Order of two Bloch levels at S in a rectangular lattice with plane group p2mm

A particle in the infinite continuum has H = −∇² + V, with

V = 0.3 C₁ − 0.3 C₂
C₁ = cos x
C₂ = cos x cos y

The coordinates are the phases bᵢ·r of the cell's reciprocal basis, so ∇² = ∂x² + 0.75∂y², with energies in units of ħ²b₁²/2m. Reciprocal vectors G = (h, j) have integer entries, and |G|² = h² + 0.75j².

At Bloch vector k = (1/2, 1/2), sector A is even under (x, y) → (x, −y), and odd under (−x, y). Sector B is even under (−x, y), and odd under (x, −y). Bound their lowest levels, E_A and E_B, and Δ = E_B − E_A.

Bounds are rounded outwards (lower ones down, upper ones up). Percentages, and bounds on Δ for this V, come from the printed numbers.

Term by term, V ≥ v = −(0.3×1 + 0.3×1) = −0.6.

Sector A has symmetrized waves of kinetic energy 0.4375, 1.9375, 2.4375, …, of which six are needed.

function | kinetic energy t | mean square
f₁ = sin(x/2) cos(y/2) | 0.4375 | 1/4
f₂ = sin(x/2) cos(3y/2) | 1.9375 | 1/4
f₃ = sin(3x/2) cos(y/2) | 2.4375 | 1/4
f₄ = sin(3x/2) cos(3y/2) | 3.9375 | 1/4
f₅ = sin(x/2) cos(5y/2) | 4.9375 | 1/4
f₆ = sin(3x/2) cos(5y/2) | 6.9375 | 1/4

C₁f₁ = −(1/2) f₁ + (1/2) f₃
C₂f₁ = −(1/4) f₁ − (1/4) f₂ + (1/4) f₃ + (1/4) f₄
Vf₁ = −0.075 f₁ + 0.075 f₂ + 0.075 f₃ − 0.075 f₄
C₁f₂ = −(1/2) f₂ + (1/2) f₄
C₂f₂ = −(1/4) f₁ + (1/4) f₃ − (1/4) f₅ + (1/4) f₆
Vf₂ = 0.075 f₁ − 0.15 f₂ − 0.075 f₃ + 0.15 f₄ + 0.075 f₅ − 0.075 f₆

So f₁ has energy θ = 0.4375 − 0.075 = 0.3625, and squared couplings (after normalization) w₂ = 0.075² = 0.005625, w₃ = 0.075² = 0.005625 and w₄ = 0.075² = 0.005625. Orthogonal to f₁ and f₂, H ≥ t + v ≥ 2.4375 − 0.6 = 1.8375. So E = 0.352 is a lower bound if the Schur complement of H − E on f₁ and f₂ is nonnegative. Each other function lowers that by at most the product of its couplings over t + v − E, which leaves 1/4 × [[a, b], [b, c]], with
a = 0.0105 − 0.005625/1.4855 − 0.005625/2.9855 ≥ 0.00482
c = 1.4355 − 0.005625/1.4855 − 0.0225/2.9855 − 0.005625/3.9855 − 0.005625/5.9855 ≥ 1.42182
|b| = |0.075 + 0.005625/1.4855 + 0.01125/2.9855| ≤ 0.08256
As a > 0 and ac ≥ b², E_A ≥ 0.352. From above, f₁ + u f₂ has energy (0.3625 + 0.15 u + 1.7875 u²)/(1 + u²), and u = −0.052 gives E_A ≤ 0.3586.

Sector B starts at t = 0.4375, 1.9375, 2.4375, …, of which six are needed.

function | t | mean square
g₁ = cos(x/2) sin(y/2) | 0.4375 | 1/4
g₂ = cos(x/2) sin(3y/2) | 1.9375 | 1/4
g₃ = cos(3x/2) sin(y/2) | 2.4375 | 1/4
g₄ = cos(3x/2) sin(3y/2) | 3.9375 | 1/4
g₅ = cos(5x/2) sin(y/2) | 6.4375 | 1/4
g₆ = cos(5x/2) sin(3y/2) | 7.9375 | 1/4

C₁g₁ = (1/2) g₁ + (1/2) g₃
C₂g₁ = −(1/4) g₁ + (1/4) g₂ − (1/4) g₃ + (1/4) g₄
Vg₁ = 0.225 g₁ − 0.075 g₂ + 0.225 g₃ − 0.075 g₄
C₁g₃ = (1/2) g₁ + (1/2) g₅
C₂g₃ = −(1/4) g₁ + (1/4) g₂ − (1/4) g₅ + (1/4) g₆
Vg₃ = 0.225 g₁ − 0.075 g₂ + 0.225 g₅ − 0.075 g₆

Here θ = 0.4375 + 0.225 = 0.6625, and w₂ = 0.075² = 0.005625, w₃ = 0.225² = 0.050625 and w₄ = 0.075² = 0.005625. Keeping g₁ and g₃, with E = 0.6262 below 1.9375 − 0.6:
a = 0.0363 − 0.005625/0.7113 − 0.005625/2.7113 ≥ 0.02631
c = 1.8113 − 0.005625/0.7113 − 0.050625/5.2113 − 0.005625/6.7113 ≥ 1.79283
|b| = |0.225 − 0.005625/0.7113| ≤ 0.2171
As a > 0 and ac ≥ b², E_B ≥ 0.6262. From above, g₁ + u g₃ has energy (0.6625 + 0.45 u + 2.4375 u²)/(1 + u²), and u = −0.12 gives E_B ≤ 0.6345.

So far 0.2676 ≤ Δ ≤ 0.2825, which already puts A lower. Now let P project on a sector's n functions of least kinetic energy, listed above or not. Ritz's upper bound ignores the rest. Schur's lower bound keeps the couplings to them, but lowers V to −0.6 among them. Aronszajn's lowers W = V + 0.6 ≥ 0 to WP(PWP)⁻¹PW, and also bounds the second level, which Temple's inequality needs.

sector | n | Ritz (upper) | Schur | Aronszajn | Temple | (upper − best lower)/splitting | time
A | 1 | 0.363 | 0.351 | 0.351 | 0.345 | 4.3% | 2 ms
A | 3 | 0.3556 | 0.3532 | 0.3533 | 0.3506 | 0.83% | 2 ms
A | 7 | 0.3536304 | 0.3536241 | 0.3536241 | 0.3535990 | 0.0023% | 1 ms
A | 16 | 0.35362459 | 0.35362458 | 0.35362458 | 0.35362458 | 3.6×10⁻⁶% | 2 ms
B | 1 | 0.663 | 0.611 | 0.614 | 0.572 | 18% | 2 ms
B | 3 | 0.6316 | 0.6296 | 0.6296 | 0.6276 | 0.72% | 1 ms
B | 7 | 0.629960 | 0.629937 | 0.629937 | 0.629852 | 0.0083% | 2 ms
B | 16 | 0.62993902 | 0.62993901 | 0.62993901 | 0.62993901 | 3.6×10⁻⁶% | 2 ms

Hence 0.27631442 ≤ Δ ≤ 0.27631444, and A is lower. Among all the levels at this k (uncertified), E_A is band 2 and E_B is band 4.

First-order perturbation theory gives Δ = 0.3. Second order gives 0.3625 − 0.005625/1.5 − 0.005625/2 − 0.005625/3.5 ≈ 0.35433 for A, which is provably too high, by about 0.26% of |Δ|. For B it gives 0.6625 − 0.005625/1.5 − 0.050625/2 − 0.005625/3.5 ≈ 0.63183, which is provably too high, by about 0.68% of |Δ|.

With λV in place of V, the two unrounded second-order sums predict Δ ≈ 0.3 λ − 0.0225 λ².

λ | predicted | certified Δ
−1 | −0.323 | [−0.322, −0.321]
0.25 | 0.0736 | [0.0735, 0.0736]
0.5 | 0.144 | [0.144, 0.145]
1 | 0.278 | [0.276, 0.277]
2 | 0.510 | [0.502, 0.503]
4 | 0.840 | [0.809, 0.810]